Two qubits with XY exchange, and one mode with transverse coupling

With Pauli matrices X, Y, Z and an untruncated oscillator a, in units of a's quantum,
H = 1.5(Z₁ + Z₂) + 0.25(X₁X₂ + Y₁Y₂) + a†a + (X₁ + X₂)(a + a†).
Bound the ground energy E from below, by sums of squares and by constraints on the ground state's moments.

Bounds are rounded outwards (lower ones down, upper ones up). Gaps and percentages come from the printed numbers, unless stated otherwise.

H is real and commutes with Z₁Z₂(−1)^(a†a) and the relabelling (2 → 1, 1 → 2). A Ritz state with up to 20 quanta gives E ≤ −4.40740, which is S ≈ 1.41 below the uncoupled level at −3.000. Dropping the square A†A with A = X₁ + X₂ + a leaves −2 + 1.5(Z₁ + Z₂) − 1.75X₁X₂ + 0.25Y₁Y₂, so E ≥ −5.6056, a gap of 0.85 S.

Any other squares A†A may be dropped too, if what remains acts on the qubits alone. Letting A combine a, a† and qubit operators of the same symmetry gives −4.6083, closing 83% of that gap. Further terms in A, the best pair first, with the runners-up in brackets:
X₁X₂a and X₁X₂a†: −4.4455, 97% closed (in their place, the pair with Z₁Z₂a would reach about −4.5080 and that with Y₁Y₂a −4.5209).

Pruned and rounded, such a certificate is H = R + Σ Qᵢⱼvᵢ†vⱼ, with Q positive semidefinite and given by its lower triangle:
v = (X₁ + X₂, X₁Z₂ + Z₁X₂, a, a†, X₁X₂a, X₁X₂a†),
Q = [1.005; 0.486, 0.236; 0.5, 0.242, 0.25; −0.5, −0.242, −0.249, 0.25; 0.5, 0.242, 0.249, −0.249, 0.25; 0.5, 0.242, 0.249, −0.249, 0.249, 0.25].
Expanding reproduces H's terms with oscillators, here up to adjoints and relabelling:
X₁a: 0.5 − 0.5 + 0.5 + 0.5 = 1
a†a: 0.25 + 0.25 + 0.25 + 0.25 = 1
iY₁a: 0.242 − 0.242 = 0
X₁Z₂a: 0.242 − 0.242 = 0
a²: −0.249 + 0.249 = 0
X₁X₂a²: 0.249 − 0.249 = 0
X₁X₂a†a: 2·0.249 − 2·0.249 = 0
What remains is R = −2.982 + 0.528(Z₁ + Z₂) − 1.262X₁X₂ − 0.222Y₁Y₂, whose lowest eigenvalue gives E ≥ −4.466. This short version closes 95% of the first gap.

Allowing every A that is linear in the oscillator is the same as minimizing ⟨H⟩ over moments of degree 2 with all ⟨A†A⟩ ≥ 0, and gives −4.4455. An eigenstate also has ⟨[H, O]⟩ = 0, which that optimum violates. Of the most violated cases, these four gain most, with shares from unrounded bounds:
[H, X₁Z₂a] = −Z₂ − iX₁Y₂ − 0.5iY₂a − X₁Z₂a + 3iY₁Z₂a − 2i(X₁Y₂a² + X₁Y₂a†a) has the mean −0.61. Imposed alone, it closes 39% of what is left.
[H, X₁X₂a²] = −2(X₁a + X₂a) − 2X₁X₂a² + 3i(X₁Y₂a² + Y₁X₂a²) has the mean 1.2. Imposed alone, it closes 23% of what is left.
[H, iY₁a] = −Z₁ − iY₁X₂ + 3X₁a − iY₁a − 0.5Z₁X₂a − 2(Z₁a² + Z₁a†a) has the mean 0.61. Imposed alone, it closes 11% of what is left.
[H, X₁a] = −1 − X₁X₂ − X₁a + 3iY₁a − 0.5iZ₁Y₂a has the mean −7.6e-4. Imposed alone, it closes under 1% of what is left.
A ground state has ⟨O†[H, O]⟩ ≥ 0 as well, since O cannot lower its energy. One case limits the fourth moment:
O = a²: ⟨2(X₁a†²a + X₂a†²a) + 2a†²a²⟩ ≤ 0.

In the table O runs over the products whose commutator fits the degree, and ⟨Oᵢ†[H, Oⱼ]⟩ is a positive matrix.
constraints | moments | lower bound | gap/S | time
degree 2: squares | 19 | −4.4455 | 0.027 | 10 ms
and [H, O] | 19 | −4.4150 | 0.0054 | 20 ms
and O†[H, O] | 19 | −4.4138 | 0.0045 | 40 ms
degree 4: squares alone | 44 | −4.4455 | 0.027 | 40 ms
and O†[H, O] for O = a² | 44 | −4.4231 | 0.011 | 20 ms
and [H, O] | 44 | −4.4101 | 0.0019 | 20 ms
and O†[H, O] | 44 | −4.40768* | 2.0e-4 | 80 ms
*Proved, but the solver was too inaccurate to tell whether these constraints give more.
Squares of degree 4 alone gain nothing, as their quartic terms cannot cancel. The solver's residuals are bounded with the ground state's ‖aᵏψ‖ ≤ 2ᵏ, which follows from taking those powers for O. Maximizing ⟨H⟩ under the last row's constraints gives E ≤ −4.4016 with no trial state.

With ⟨H⟩ held below the Ritz bound, the sixth row encloses these moments of the equal mixture of ground states:
moment | first row's optimum (uncertified) | proved
⟨Z₁⟩ | −0.451 | [−0.46, −0.43]
⟨X₁X₂⟩ | 0.811 | [0.77, 0.81]
⟨Y₁Y₂⟩ | −0.076 | [−0.031, −0.027]
⟨X₁a⟩ | −1.591 | [−1.62, −1.54]
⟨a²⟩ | 3.183 | [3.09, 3.23]
⟨a†a⟩ | 3.089 | [2.96, 3.16]